A Delsarte–Yudin test of an eigenspace embedding of the block graph of a Steiner system S(2, 4, 25) as a ground state of 1/(r² + 1) on S²³

N = 50 classical particles lie on the unit sphere in ℝ²⁴, and r is the chord between two. The energy E sums 1/(r² + 1) over all 1225 pairs, and E₀ is its minimum. The candidate is the vertices of the block graph of a Steiner system S(2, 4, 25), which is distance-regular with intersection array {28, 12; 1, 16}, projected on the eigenspace 3 of its adjacency matrix and normalized.

Bounds are rounded outwards (lower ones down, upper ones up). Unlike other decimals, differences from a bound (also as percentages) use its printed value, and shares of the slack are rounded so that they add up.

A vertex has 28, 21 others at graph distances 1, 2. The eigenvalue equation for the inner products t_i at distance i reads 28t₁ = 3, 1 + 15t₁ + 12t₂ = 3t₁, so they are 3/28, −4/21. Their squares sum to 25/12 over all vertices, which confirms the dimension 50/(25/12) = 24.

With t = x·y = 1 − r²/2, a pair has f(t) = 1/(3 − 2t). The zonal polynomials of S²³ are P₁ = t, P₂ = (24t² − 1)/23, P₃ = (26t³ − 3t)/23, P₄ = (728t⁴ − 156t² + 3)/575, … Decimals are calculated from unrounded values, and then rounded.
t | partners n | f | P₂ | P₃ | P₄
−4/21 | 21 | 21/71 | −19/3381 | 3628/213003 | −1891/639009
3/28 | 28 | 14/39 | −71/2254 | −3177/252448 | 573/252448
So E/N = ½ Σ n f = 45031/5538. The candidate's structure factors S_k = 1 + Σ n P_k are S₁ = 0, S₂ = 0, S₃ = 81575/81144, S₄ = 4975/4968, so it's a 2-design. Any configuration's S_k are sums of squares, and for h = Σ c_k P_k,
2E/N = 50c₀ − h(1) + Σ n (f − h) + Σ_(k≥1) c_k S_k.
A bound needs h ≤ f and c₁, c₂, … ≥ 0.

Interpolating f at its own −4/21, −4/21, 3/28, 3/28 gives Newton coefficients 21/71, 882/5041, 8232/65533, 76832/851929, and h = 0.339571 + 0.232816 P₁ + 0.144047 P₂ + 0.0797799 P₃. It proves E₀/N ≥ 8.0911, and misses the candidate by (c₃S₃)/2 ≈ 0.040.

In an ideal 3-design, the 49 partners would have Σt = −1, Σt² = 13/12, Σt³ = −1. Gauss quadrature puts them at the roots of 300t² + 276t − 1, that is at −0.9236, 0.0036, with weights 1.27, 47.73. Let h touch f nearby. The divided differences of f at −6/7, −6/7, 0, 0 are
order 0: 7/33, 7/33, 1/3, 1/3
order 1: 98/1089, 14/99, 2/9
order 2: 196/3267, 28/297
order 3: 392/9801
Newton's products expand as
t + 6/7 = 6/7 + P₁
(t + 6/7)² = 913/1176 + (12/7) P₁ + (23/24) P₂
(t + 6/7)²t = 1/14 + (1083/1274) P₁ + (23/14) P₂ + (23/26) P₃
So h = 2213/6534 + (9634/42471) P₁ + (805/6534) P₂ + (4508/127413) P₃. The slack f − h = (392/9801)(t + 6/7)²t²/(3/2 − t) is nonnegative on [−1, 1). Hence E₀/N ≥ (50c₀ − h(1))/2 = (50 × 2213/6534 − 7097/9801)/2, and
8.1051 ≤ E₀/N ≤ 8.1313.

These bounds differ by 0.0262, which is 13% of the 0.195 saved over random positions. Of the slack, 15.4% comes from t = −4/21, 16.4% from t = 3/28 and 68.2% from S₃. The candidate is not a ground state: numerical descent reaches a verified E/N ≤ 8.1062, which is below the candidate's E/N by 0.0251, or 96% of the gap. So 8.1051 ≤ E₀/N ≤ 8.1062.

Lower degrees give 8.057 (degree 1, contacts at −0.02) and 8.103 (degree 2, contacts at −1, 0.002).